# Turning a rounded numerical certificate into a proof: 3 electrons in 4 orbitals of the ozonide ion with its O1–O2 and O2–O3 bonds stretched to 1.80 Å

The ozonide ion (O₃⁻, SMILES [O]O[O-], with its heavy atoms numbered from the left), with its O1–O2 and O2–O3 bonds stretched from 1.33 to 1.80 Å. We keep 3 electrons in 4 delocalized ROHF/cc-pVDZ orbitals of the doublet, named by their main parts, and freeze the other 22. Filled in the mean field: 1 = σ(O1–O2–O3). Half filled: 2 = p(O2). Empty: 3 = σ*(O1–O2) − σ*(O2–O3), 4 = σ*(O1–O2) + σ*(O2–O3). Only the repulsion integrals that round to at least 20 millihartree in size are kept, and the mean field of the others is included in h.

H = Σ h_pq E_pq + ½ Σ (pq|rs) (E_pq E_rs − δ_qr E_ps), where E_pq = a†_p↑ a_q↑ + a†_p↓ a_q↓. It is defined by these rounded integrals, in millihartree, with h_pq = h_qp and (pq|rs) = (qp|rs) = (rs|pq). Any others are zero.
h11 = −1500, h22 = −1569, h33 = −740, h44 = −765, h14 = 332
(11|11) = 603, (11|22) = 615, (11|33) = 404, (11|44) = 455, (22|22) = 799, (22|33) = 372, (22|44) = 426, (33|33) = 481, (33|44) = 470, (44|44) = 480
(12|12) = 29, (13|13) = 65, (14|14) = 132, (34|34) = 229
(11|14) = −143, (22|14) = −189, (33|14) = 39
(13|34) = 111

Proved bounds are rounded outwards, and the gaps between them come from the printed numbers. Means, estimates and other approximate numbers below are rounded one at a time, so a list of them can miss its exact total in the last digit, and one that shows as zero may just be small.

Let E be the lowest energy of 3 electrons with total spin 1/2. A numerical solver can find a sum of squares that nearly equals H − L, but its output is inexact, so it proves nothing as it stands. The aim is to repair it while giving up as little of L as possible. We keep very few digits here, so that the cost of each step shows.

## A trial state

H is small enough to diagonalize numerically, so we use the ground state and its energy to choose a short trial state, allowing up to nine configurations and 30 determinants in all. For an upper bound, mix these configurations, where |2↑00⟩ means a†_1↑ a†_1↓ a†_2↑ acting on the vacuum, and so on:
φ1 = |2↑00⟩
φ2 = |0↑02⟩
φ3 = |0↑20⟩
φ4 = |↑↑0↓⟩ − |↓↑0↑⟩
The determinant |2↑00⟩ has the energy −2·1500 − 1569 + 603 + 2·615 − 29 = −2765. By the Slater–Condon rules, the lower triangle of ⟨φi|H + 2765|φj⟩ is
φ1: 0
φ2: 132, 998
φ3: 65, 229, 941
φ4: 0, −286, −222, 1089
Take ψ = 100 φ1 − 13 φ2 − 5 φ3 − 4 φ4. Then ⟨ψ|H + 2765|ψ⟩ = −207443 and ⟨ψ|ψ⟩ = 10226, so E ≤ −2765 − 207443/10226 ≤ −2785.2.

## The solver's answer

Let e_pqrs = E_pq E_rs − δ_qr E_ps, n_p = E_pp and T_pq = E_pq + E_qp, with numbers in place of subscripts, as in e1123, let N count the electrons, and let S² be the square of their total spin. P_pp = a_p↓ a_p↑ and P_pq = a_q↓ a_p↑ + a_p↓ a_q↑ remove singlet pairs. R_pq = (√2 a_q↑ a_p↑, a_q↓ a_p↑ + a_q↑ a_p↓, √2 a_q↓ a_p↓) removes a triplet pair. S_pq = ½ a_p† σ a_q, with σ the Pauli matrices, is a spin vector. Products of vectors are summed over their components. We give the solver a small penalty, refined over three runs, that favours using fewer operators. The solver says that H − L ≈ Σ G_XY X†Y + Z, with L = −2785.9, where
Z = (N − 3)(−866 + 348 n1 + 284 n2 + 106 n3 + 168 n4 − 144 T14) − 3(S² − 0.75)
vanishes on the states in question. G should be positive semidefinite, which would make the first part a sum of squares. It has these blocks, shown by their lower triangles.

Block 1:
P11: 8
P22: −1, 0
P33: 40, −1, 254
P44: 54, −4, 262, 376
P14: 14, −1, 84, 97, 29

Block 2:
P13: 107
P34: 141, 187

Block 3:
R23: 3

Block 4:
P11†: 5
P22†: 30, 179
P33†: 0, 1, 0
P44†: 1, 4, 0, 0
P14†: 0, 1, 0, 0, 0

Block 5:
n1: 4
E14: 17, 65
n2: −10, −39, 23
n3: 5, 19, −11, 5
E41: 2, 9, −5, 3, 1
n4: 6, 22, −13, 6, 3, 8

Block 6:
E12: 24
E42: 1, 0

Block 7:
E13: 38
E31: 1, 0
E34: 14, 0, 5
E43: −39, −1, −14, 40

Block 8:
S11: 79
S14: 40, 314
S22: −2, 2, 0
S33: −2, 8, 0, 0
S41: 3, −40, 0, −1, 6
S44: −114, −20, 3, 4, −10, 168

Block 9:
S13: 337
S31: −15, 1
S34: −21, 1, 1
S43: −46, 2, 3, 6

## What is wrong with it

First, the identity isn't exact. To find the error ε = H − L − Z − Σ G X†Y, put everything in normal order, using
P_pr†P_qs = e_pqrs + e_psrq, halved for each P with two equal indices
R_pr†R_qs = e_pqrs − e_psrq
E_qp†E_rs = e_pqrs + δ_qr E_ps
S_qp†S_rs = ¾ δ_qr E_ps − ¼ e_pqrs − ½ e_psrq
The adjoints of P and R give the same two-electron terms, along with one-electron terms and constants from their commutators. An operator and its adjoint have the same mean in a real state, so we count them together. For example, here are a few coefficients in H, less those in Z and in each block that has them:
e1133: 404 − 455.5 − 107 − 10 − 1 + 169 = −0.5
e1331: 65 − 3 − 107 − 38 − 2 + 84.5 = −0.5
e1433: 78 + 288 − 282 − 44 + 3.5 − 45 = −1.5
e3344: 470 − 275.5 − 187 − 12 + 2 + 3.5 = 1
e3443: 229 − 3 − 187 − 45 + 4 + 1.75 = −0.25
Altogether,
ε = 1.65 − 0.25 E11 + 1.5 E14 − 0.75 E22 − E44 + 0.5 e1114 + 0.5 e1122 − 0.5 e1133 − 0.5 e1144 + 0.5 e1313 − 0.5 e1331 + 2.5 e1334 − 0.5 e1343 − e1414 − e1422 − 1.5 e1433 − e1444 + 0.75 e2222 − 0.5 e2233 + 0.25 e3333 + e3344 − 0.5 e3434 − 0.25 e3443 − 0.25 e4444

Second, an optimal G has eigenvalues at zero, and rounding pushes some of them below it. The blocks' lowest eigenvalues, rounded down and checked exactly, are −0.79, 0.43, 3, −0.44, −1.02, −0.05, −0.46, −0.81 and −0.44.

## The crudest repair

The mean of each E is at most 2 in size, and that of each e at most 4. Adding up the sizes of the coefficients gives ε ≥ 1.65 − 2·3.5 − 4·14 = −61.35. A block whose lowest eigenvalue is −η is at least −η Σ X†X, and each X†X is at most its largest eigenvalue:
block 1: Σ X†X ≤ 1 + 1 + 1 + 1 + 2 = 6
block 4: Σ X†X ≤ 1 + 1 + 1 + 1 + 2 = 6
block 5: Σ X†X ≤ 4 + 2 + 4 + 4 + 2 + 4 = 20
block 6: Σ X†X ≤ 2 + 2 = 4
block 7: Σ X†X ≤ 2 + 2 + 2 + 2 = 8
block 8: Σ X†X ≤ 0.75 + 1.5 + 0.75 + 0.75 + 1.5 + 0.75 = 6
block 9: Σ X†X ≤ 1.5 + 1.5 + 1.5 + 1.5 = 6
So E ≥ −2785.9 − 61.35 − 6·0.79 − 6·0.44 − 20·1.02 − 4·0.05 − 8·0.46 − 6·0.81 − 6·0.44 = −2886.41.

## Using the number of pairs

That allows every term of ε to be as bad as the limits of 2 and 4 permit, all at once, although its mean in ψ is only about 1.6. A better way is to treat ε like a Hamiltonian. For a fixed number of particles it is a constant plus a sum over pairs, with its one-particle part shared among each particle's partners. So it is at least that constant, plus the number of singlet pairs times the lowest singlet eigenvalue of that two-particle matrix, and the same for triplets. Here the electrons form 1.5 singlet and 1.5 triplet pairs, and the 5 holes 4 and 6. With the eigenvalues rounded down,
by electrons, ε ≥ 1.65 − 1.5·2.16 − 1.5·1.38 = −3.66
by holes, ε ≥ 0.65 − 4·2.1 − 6·1 = −13.75

The same method applies to the sum of the terms −η Σ X†X, whose mean in ψ is about −12.3. By electrons, it is at least −2.64 − 1.5·6.45 − 1.5·2.18 = −15.585. By holes, it is at least −21.06 − 4·2.51 + 6·1.22 = −23.78. So E ≥ −2785.9 − 3.66 − 15.585 = −2805.145.

## Letting the pair blocks absorb the errors

An error only matters in the directions where G is nearly zero. Elsewhere G can absorb it for nothing. The blocks of P and R are themselves a two-particle matrix for electrons, and those of their adjoints are one for holes. So add ε, and the terms −η Σ X†X of all the other blocks, to one of these before taking its lowest eigenvalues.
With blocks 1, 2 and 3, by electrons, the sum is at least −0.99 − 1.5·5.29 − 1.5·3.2 = −13.725.
With block 4, by holes, the sum is at least −20.41 − 4·2.94 + 6·0.22 = −30.85.
So E ≥ −2785.9 − 13.725 = −2799.625.
We try the remaining repairs only by electrons.

## Raising only the cheap diagonal entries

Adding η to every diagonal entry of a block costs η times the mean of Σ X†X. It may be cheaper to raise only the entries that its negative directions need, and among those to prefer an X†X with a small mean in ψ.
In block 4 the means are about 0.02, 0.00, 1.00, 0.98 and 0.01. Adding 1.5 for P11†, 0.1 for P33†, 0.2 for P44† and 0.2 for P14† makes it positive.
In block 5 the means are about 3.91, 0.04, 1.00, 0.01, 1.96 and 0.07. Adding 0.7 for n1, 2.9 for E14, 3.5 for n3, 0.8 for E41 and 1.7 for n4 makes it positive.
In block 6 the means are about 0.02 and 0.98. Adding 0.1 for E42 makes it positive.
In block 7 the means are about 0.00, 1.96, 0.04 and 0.00. Adding 0.6 for E13, 0.2 for E31 and 1.4 for E34 makes it positive.
In block 8 the means are about 0.00, 0.02, 0.75, 0.00, 1.47 and 0.00. Adding 1.2 for S11, 0.8 for S22, 1.9 for S33 and 0.7 for S41 makes it positive.
In block 9 the means are about 0.00, 1.47, 0.03 and 0.00. Adding 0.5 for S34 and 0.5 for S43 makes it positive.
With these in place of the terms in η, the sum by electrons is at least −0.55 − 1.5·8.01 − 1.5·4.87 = −19.87. So E ≥ −2785.9 − 19.87 = −2805.77.

## Writing out the squares instead

Another way to make a block positive is to write it as explicit squares. Complete the square on its largest diagonal entry, round the coefficients, and repeat until only rounding errors are left. Squares are positive however they are rounded, and what is left of the block joins ε.
block 4: 179|P22† + 0.17 P11† + 0.01 P33† + 0.02 P44† + 0.01 P14†|²
block 5: 65|E14 + 0.26 n1 − 0.6 n2 + 0.29 n3 + 0.14 E41 + 0.34 n4|²
block 6: 24|E12 + 0.04 E42|²
block 7: 40|E43 − 0.98 E13 − 0.03 E31 − 0.35 E34|²
block 8: 314|S14 + 0.13 S11 + 0.01 S22 + 0.03 S33 − 0.13 S41 − 0.06 S44|² + 167|S44 − 0.67 S11 + 0.02 S22 + 0.03 S33 − 0.07 S41|²
block 9: 337|S13 − 0.04 S31 − 0.06 S34 − 0.14 S43|²
With no terms in η, the sum by electrons is then at least 1.3516 − 1.5·3.74 − 1.5·2.89 = −8.5934. So E ≥ −2785.9 − 8.5934 = −2794.4934.

## What each repair costs

| repair | loss from L, in millihartree |
| --- | --- |
| adding up the sizes | 101 |
| counting pairs | 19.2 |
| absorbing the errors | 13.7 |
| raising only the cheap entries | 19.9 |
| writing out the squares | 8.59 |

## Result

So, rounding outwards, −2794.5 ≤ E ≤ −2785.2 is proved for this Hamiltonian. The window is 9.3 millihartree wide. Diagonalizing in floating point gives E ≈ −2785.3, which isn't part of the proof.

# The same method for 3 electrons in 4 orbitals of the ozonide ion with its O1–O2 and O2–O3 bonds stretched to 2.55 Å

The ozonide ion (O₃⁻, SMILES [O]O[O-], with its heavy atoms numbered from the left), with its O1–O2 and O2–O3 bonds stretched from 1.33 to 2.55 Å. It lies in the yz plane. We keep 3 electrons in 4 delocalized ROHF/cc-pVDZ orbitals of the doublet, named by their main parts, and freeze the other 22. Filled in the mean field: 1 = py(O2). Half filled: 2 = px(O2). Empty: 3 = p(O1) − p(O3), 4 = p(O1) + p(O3). Only the repulsion integrals that round to at least 20 millihartree in size are kept, and the mean field of the others is included in h.

H = Σ h_pq E_pq + ½ Σ (pq|rs) (E_pq E_rs − δ_qr E_ps), where E_pq = a†_p↑ a_q↑ + a†_p↓ a_q↓. It is defined by these rounded integrals, in millihartree, with h_pq = h_qp and (pq|rs) = (qp|rs) = (rs|pq). Any others are zero.
h11 = −1382, h22 = −1496, h33 = −468, h44 = −514, h14 = −295
(11|11) = 633, (11|22) = 632, (11|33) = 260, (11|44) = 296, (22|22) = 783, (22|33) = 234, (22|44) = 270, (33|33) = 450, (33|44) = 438, (44|44) = 432
(12|12) = 33, (13|13) = 30, (14|14) = 73, (34|34) = 299
(11|14) = 142, (22|14) = 153, (33|14) = −57, (44|14) = −39
(13|34) = −90

Let E be the lowest energy of 3 electrons with total spin 1/2.

## A trial state

H is small enough to diagonalize numerically, so we use the ground state and its energy to choose a short trial state, allowing up to nine configurations and 30 determinants in all. For an upper bound, mix these configurations, where |2↑00⟩ means a†_1↑ a†_1↓ a†_2↑ acting on the vacuum, and so on:
φ1 = |2↑00⟩
φ2 = |0↑02⟩
φ3 = |↑↑0↓⟩ − |↓↑0↑⟩
The determinant |2↑00⟩ has the energy −2·1382 − 1496 + 633 + 2·632 − 33 = −2396. By the Slater–Condon rules, the lower triangle of ⟨φi|H + 2396|φj⟩ is
φ1: 0
φ2: 73, 844
φ3: 0, 362, 517
Take ψ = 50 φ1 − 6 φ2 + 4 φ3. Then ⟨ψ|H + 2396|ψ⟩ = −22520 and ⟨ψ|ψ⟩ = 2568, so E ≤ −2396 − 22520/2568 ≤ −2404.7.

## The solver's answer

The solver says that H − L ≈ Σ G_XY X†Y + Z, with L = −2405.5, where
Z = (N − 3)(−736 + 299 n1 + 319 n2 − 92 n3 − 32 n4 + 156 T14) − (S² − 0.75)
vanishes on the states in question. G should be positive semidefinite, which would make the first part a sum of squares. It has these blocks, shown by their lower triangles.

Block 1:
P11: 2
P22: 0, 0
P33: 28, 0, 633
P44: 26, −4, 299, 493
P14: −6, 1, −89, −217, 121

Block 2:
P13: 84
P34: −153, 432

Block 3:
R13: 27
R34: 60, 133

Block 4:
P11†: 24
P22†: 33, 107
P44†: 3, 4, 0
P14†: 0, −1, 0, 0

Block 5:
P12†: 32
P24†: −2, 0

Block 6:
n1: 5
E14: 1, 0
n2: −9, −2, 18
n3: −2, 0, 3, 1
n4: 4, 1, −9, −2, 4

Block 7:
S11: 1
S14: 16, 203
S22: 0, −4, 0
S33: −1, −7, 0, 0
S41: −2, −30, 1, 1, 4
S44: −2, −31, 1, 1, 5, 5

Block 8:
S13: 111
S31: −1, 0
S34: 1, 0, 0
S43: 3, 0, 0, 0

## What is wrong with it

First, the identity isn't exact.
For example, here are a few coefficients in H, less those in Z and in each block that has them:
e1133: 260 − 207.5 − 84 − 27 + 4 − 0.5 + 55.5 = 0.5
e1331: 30 − 1 − 84 + 27 − 1 + 27.75 = −1.25
e1422: 306 − 312 + 4 + 4 − 1.5 = 0.5
e1444: −78 − 312 + 434 − 2 − 39 = 3
e3344: 438 + 123.5 − 432 − 133 + 4 + 0.5 = 1
Altogether,
ε = 1.75 − 3.5 E14 − 0.25 E22 + 0.5 E33 − 1.25 E44 − 0.5 e1111 + 3 e1114 − 0.5 e1122 + 0.5 e1133 + 2 e1144 + e1224 + 0.5 e1313 − 1.25 e1331 + 1.5 e1334 − 0.5 e1343 − e1414 + 0.5 e1422 + 0.75 e1441 + 3 e1444 + 0.25 e2222 + 0.5 e2233 + e2244 − e2332 − 1.25 e3333 + e3344 + 0.5 e4444

Second, an optimal G has eigenvalues at zero, and rounding pushes some of them below it. The blocks' lowest eigenvalues, rounded down and checked exactly, are −0.71, 26.29, −0.06, −0.37, −0.13, −0.86, −0.86 and −0.1.

## The crudest repair

Adding up the sizes of the coefficients gives ε ≥ 1.75 − 2·5.5 − 4·22 = −97.25. A block whose lowest eigenvalue is −η is at least −η Σ X†X, and each X†X is at most its largest eigenvalue:
block 1: Σ X†X ≤ 1 + 1 + 1 + 1 + 2 = 6
block 3: Σ X†X ≤ 6 + 6 = 12
block 4: Σ X†X ≤ 1 + 1 + 1 + 2 = 5
block 5: Σ X†X ≤ 2 + 2 = 4
block 6: Σ X†X ≤ 4 + 2 + 4 + 4 + 4 = 18
block 7: Σ X†X ≤ 0.75 + 1.5 + 0.75 + 0.75 + 1.5 + 0.75 = 6
block 8: Σ X†X ≤ 1.5 + 1.5 + 1.5 + 1.5 = 6
So E ≥ −2405.5 − 97.25 − 6·0.71 − 12·0.06 − 5·0.37 − 4·0.13 − 18·0.86 − 6·0.86 − 6·0.1 = −2531.34.

## Using the number of pairs

That allows every term of ε to be as bad as the limits of 2 and 4 permit, all at once, although its mean in ψ is only about −0.1. A better way is to treat ε like a Hamiltonian. Here the electrons form 1.5 singlet and 1.5 triplet pairs, and the 5 holes 4 and 6. With the eigenvalues rounded down,
by electrons, ε ≥ 1.75 − 1.5·2.54 − 1.5·1.4 = −4.16
by holes, ε ≥ 18.75 − 4·5.41 − 6·2.37 = −17.11

The same method applies to the sum of the terms −η Σ X†X, whose mean in ψ is about −7.6. By electrons, it is at least −2.37 − 1.5·3.73 − 1.5·2.01 = −10.98. By holes, it is at least −18.74 − 4·0.54 + 6·1.13 = −14.12. So E ≥ −2405.5 − 4.16 − 10.98 = −2420.64.

## Letting the pair blocks absorb the errors

The blocks of P and R are themselves a two-particle matrix for electrons, and those of their adjoints are one for holes. So add ε, and the terms −η Σ X†X of all the other blocks, to one of these before taking its lowest eigenvalues.
With blocks 1, 2 and 3, by electrons, the sum is at least −0.62 − 1.5·3.65 − 1.5·2.67 = −10.1.
With blocks 4 and 5, by holes, the sum is at least 0.01 − 4·4.42 − 6·1.19 = −24.81.
So E ≥ −2405.5 − 10.1 = −2415.6.
We try the remaining repairs only by electrons.

## Raising only the cheap diagonal entries

In block 4 the means are about 0.01, 0.00, 0.97 and 0.02. Adding 0.4 for P44† and 0.1 for P14† makes it positive.
In block 5 the means are about 0.02 and 0.98. Adding 0.2 for P24† makes it positive.
In block 6 the means are about 3.91, 0.05, 1.00, 0.00 and 0.07. Adding 0.6 for E14, 1.6 for n3 and 1.9 for n4 makes it positive.
In block 7 the means are about 0.01, 0.02, 0.75, 0.00, 1.46 and 0.01. Adding 1.1 for S11, 0.6 for S22, 1 for S33, 0.9 for S41 and 0.2 for S44 makes it positive.
In block 8 the means are about 0.00, 1.47, 0.03 and 0.00. Adding 0.1 for S31, 0.1 for S34 and 0.2 for S43 makes it positive.
With these in place of the terms in η, the sum by electrons is at least 0.75 − 1.5·1.75 − 1.5·2.36 = −5.415. So E ≥ −2405.5 − 5.415 = −2410.915.

## Writing out the squares instead

block 4: 107|P22† + 0.31 P11† + 0.04 P44† − 0.01 P14†|² + 13.7|P11† + 0.12 P44† + 0.02 P14†|²
block 5: 32|P12† − 0.06 P24†|²
block 6: 18|n2 − 0.5 n1 − 0.11 E14 + 0.17 n3 − 0.5 n4|²
block 7: 203|S14 + 0.08 S11 − 0.02 S22 − 0.03 S33 − 0.15 S41 − 0.15 S44|²
block 8: 111|S13 − 0.01 S31 + 0.01 S34 + 0.03 S43|²
With no terms in η, the sum by electrons is then at least 1.13606 − 1.5·1.48 − 1.5·1.08 = −2.70394. So E ≥ −2405.5 − 2.70394 = −2408.20394.

## What each repair costs

| repair | loss from L, in millihartree |
| --- | --- |
| adding up the sizes | 126 |
| counting pairs | 15.1 |
| absorbing the errors | 10.1 |
| raising only the cheap entries | 5.42 |
| writing out the squares | 2.70 |

## Result

So, rounding outwards, −2408.3 ≤ E ≤ −2404.7 is proved for this Hamiltonian. The window is 3.6 millihartree wide. Diagonalizing in floating point gives E ≈ −2404.9, which isn't part of the proof.

# The same method for 3 electrons in 4 orbitals of the ozonide ion with its O1–O2 and O2–O3 bonds stretched to 3.05 Å

The ozonide ion (O₃⁻, SMILES [O]O[O-], with its heavy atoms numbered from the left), with its O1–O2 and O2–O3 bonds stretched from 1.33 to 3.05 Å. It lies in the yz plane. We keep 3 electrons in 4 delocalized ROHF/cc-pVDZ orbitals of the doublet, named by their main parts, and freeze the other 22. Filled in the mean field: 1 = py(O2). Half filled: 2 = px(O2). Empty: 3 = p(O1) − p(O3), 4 = p(O1) + p(O3). Only the repulsion integrals that round to at least 20 millihartree in size are kept, and the mean field of the others is included in h.

H = Σ h_pq E_pq + ½ Σ (pq|rs) (E_pq E_rs − δ_qr E_ps), where E_pq = a†_p↑ a_q↑ + a†_p↓ a_q↓. It is defined by these rounded integrals, in millihartree, with h_pq = h_qp and (pq|rs) = (qp|rs) = (rs|pq). Any others are zero.
h11 = −1384, h22 = −1466, h33 = −379, h44 = −395, h14 = −242
(11|11) = 670, (11|22) = 647, (11|33) = 203, (11|44) = 226, (22|22) = 770, (22|33) = 187, (22|44) = 208, (33|33) = 444, (33|44) = 436, (44|44) = 430
(12|12) = 35, (14|14) = 43, (34|34) = 327
(11|14) = 122, (22|14) = 121, (33|14) = −51, (44|14) = −43
(13|34) = −70

Let E be the lowest energy of 3 electrons with total spin 1/2.

## A trial state

H is small enough to diagonalize numerically, so we use the ground state and its energy to choose a short trial state, allowing up to nine configurations and 30 determinants in all. For an upper bound, mix these configurations, where |2↑00⟩ means a†_1↑ a†_1↓ a†_2↑ acting on the vacuum, and so on:
φ1 = |2↑00⟩
φ2 = |0↑02⟩
φ3 = |↑↑0↓⟩ − |↓↑0↑⟩
The determinant |2↑00⟩ has the energy −2·1384 − 1466 + 670 + 2·647 − 35 = −2305. By the Slater–Condon rules, the lower triangle of ⟨φi|H + 2305|φj⟩ is
φ1: 0
φ2: 43, 895
φ3: −2, 328, 333
Take ψ = 50 φ1 − 4 φ2 + 4 φ3. Then ⟨ψ|H + 2305|ψ⟩ = −8848 and ⟨ψ|ψ⟩ = 2548, so E ≤ −2305 − 8848/2548 ≤ −2308.4.

## The solver's answer

The solver says that H − L ≈ Σ G_XY X†Y + Z, with L = −2309.1, where
Z = (N − 3)(−689 + 310 n1 + 312 n2 − 121 n3 − 96 n4 + 125 T14)
vanishes on the states in question. G should be positive semidefinite, which would make the first part a sum of squares. It has these blocks, shown by their lower triangles.

Block 1:
P11: 1
P22: 0, 0
P33: 3, 1, 685
P44: 18, −3, 327, 620
P14: −1, 0, −71, −178, 74

Block 2:
P13: 40
P34: −125, 489

Block 3:
R13: 18
R34: 53, 162

Block 4:
P11†: 45
P22†: 35, 126
P33†: −1, −1, 0
P44†: 4, 3, 0, 0
P14†: 2, 0, 0, 0, 0

Block 5:
P12†: 35
P24†: −1, 0

Block 6:
n1: 3
E14: 2, 1
n2: −5, −3, 9
n3: 1, 1, −2, 1
n4: 2, 1, −4, 1, 2

Block 7:
S11: 1
S14: 8, 132
S22: 0, −3, 0
S33: 0, −4, 0, 0
S41: −1, −14, 0, 0, 2
S44: −1, −13, 0, 0, 1, 1

Block 8:
S13: 90
S31: 2, 0
S34: −1, 0, 0

## What is wrong with it

First, the identity isn't exact.
For example, here are a few coefficients in H, less those in Z and in each block that has them:
e1111: 335 − 310 − 0.5 − 22.5 − 3 + 0.75 = −0.25
e1114: 244 − 250 + 2 − 4 − 4 + 10.5 = −1.5
e1133: 203 − 189 − 40 − 18 − 2 + 45 = −1
e1422: 242 − 250 + 2 + 6 − 1.5 = −1.5
e4444: 215 + 96 − 310 − 2 + 0.75 = −0.25
Altogether,
ε = 1.1 − 0.25 E11 + 0.5 E14 − E22 − 0.5 E33 − 0.75 E44 − 0.25 e1111 − 1.5 e1114 − e1133 + 0.5 e1144 − e1224 + e1313 + 0.5 e1331 + 0.5 e1343 − 1.5 e1422 + 0.5 e1441 + e2222 − 0.5 e3333 − 0.25 e4444

Second, an optimal G has eigenvalues at zero, and rounding pushes some of them below it. The blocks' lowest eigenvalues, rounded down and checked exactly, are −0.65, 7.54, 0.59, −0.47, −0.03, −0.43, −0.99 and −0.06.

## The crudest repair

Adding up the sizes of the coefficients gives ε ≥ 1.1 − 2·3 − 4·10 = −44.9. A block whose lowest eigenvalue is −η is at least −η Σ X†X, and each X†X is at most its largest eigenvalue:
block 1: Σ X†X ≤ 1 + 1 + 1 + 1 + 2 = 6
block 4: Σ X†X ≤ 1 + 1 + 1 + 1 + 2 = 6
block 5: Σ X†X ≤ 2 + 2 = 4
block 6: Σ X†X ≤ 4 + 2 + 4 + 4 + 4 = 18
block 7: Σ X†X ≤ 0.75 + 1.5 + 0.75 + 0.75 + 1.5 + 0.75 = 6
block 8: Σ X†X ≤ 1.5 + 1.5 + 1.5 = 4.5
So E ≥ −2309.1 − 44.9 − 6·0.65 − 6·0.47 − 4·0.03 − 18·0.43 − 6·0.99 − 4.5·0.06 = −2374.79.

## Using the number of pairs

That allows every term of ε to be as bad as the limits of 2 and 4 permit, all at once, although its mean in ψ is only about −0.6. A better way is to treat ε like a Hamiltonian. Here the electrons form 1.5 singlet and 1.5 triplet pairs, and the 5 holes 4 and 6. With the eigenvalues rounded down,
by electrons, ε ≥ 1.1 − 1.5·2.43 − 1.5·1.89 = −5.38
by holes, ε ≥ −7.9 − 4·0.73 − 6·0.1 = −11.42

The same method applies to the sum of the terms −η Σ X†X, whose mean in ψ is about −6.1. By electrons, it is at least −2.94 − 1.5·2.39 − 1.5·1.07 = −8.13. By holes, it is at least −10.78 − 4·0.76 + 6·0.45 = −11.12. So E ≥ −2309.1 − 5.38 − 8.13 = −2322.61.

## Letting the pair blocks absorb the errors

The blocks of P and R are themselves a two-particle matrix for electrons, and those of their adjoints are one for holes. So add ε, and the terms −η Σ X†X of all the other blocks, to one of these before taking its lowest eigenvalues.
With blocks 1, 2 and 3, by electrons, the sum is at least −1.84 − 1.5·2.89 − 1.5·1.94 = −9.085.
With blocks 4 and 5, by holes, the sum is at least −18.68 − 4·0.01 + 6·0.47 = −15.9.
So E ≥ −2309.1 − 9.085 = −2318.185.
We try the remaining repairs only by electrons.

## Raising only the cheap diagonal entries

In block 4 the means are about 0.01, 0.00, 1.00, 0.98 and 0.03. Adding 0.2 for P33†, 0.6 for P44† and 0.7 for P14† makes it positive.
In block 5 the means are about 0.01 and 0.99. Adding 0.1 for P24† makes it positive.
In block 6 the means are about 3.94, 0.04, 1.00, 0.00 and 0.04. Adding 1 for E14 and 0.1 for n3 makes it positive.
In block 7 the means are about 0.01, 0.01, 0.75, 0.00, 1.47 and 0.01. Adding 0.7 for S22, 2.1 for S33 and 2.6 for S44 makes it positive.
In block 8 the means are about 0.00, 1.48 and 0.02. Adding 0.1 for S31 and 0.1 for S34 makes it positive.
With these in place of the terms in η, the sum by electrons is at least −1.3 − 1.5·2.69 − 1.5·1.92 = −8.215. So E ≥ −2309.1 − 8.215 = −2317.315.

## Writing out the squares instead

block 4: 126|P22† + 0.28 P11† − 0.01 P33† + 0.02 P44†|² + 35.1|P11† − 0.02 P33† + 0.09 P44† + 0.06 P14†|²
block 5: 35|P12† − 0.03 P24†|²
block 6: 9|n2 − 0.56 n1 − 0.33 E14 − 0.22 n3 − 0.44 n4|²
block 7: 132|S14 + 0.06 S11 − 0.02 S22 − 0.03 S33 − 0.11 S41 − 0.1 S44|²
block 8: 90|S13 + 0.02 S31 − 0.01 S34|²
With no terms in η, the sum by electrons is then at least 0.44453 − 1.5·0.75 − 1.5·0.86 = −1.97047. So E ≥ −2309.1 − 1.97047 = −2311.07047.

## What each repair costs

| repair | loss from L, in millihartree |
| --- | --- |
| adding up the sizes | 65.7 |
| counting pairs | 13.5 |
| absorbing the errors | 9.09 |
| raising only the cheap entries | 8.21 |
| writing out the squares | 1.97 |

## Result

So, rounding outwards, −2311.1 ≤ E ≤ −2308.4 is proved for this Hamiltonian. The window is 2.7 millihartree wide. Diagonalizing in floating point gives E ≈ −2308.8, which isn't part of the proof.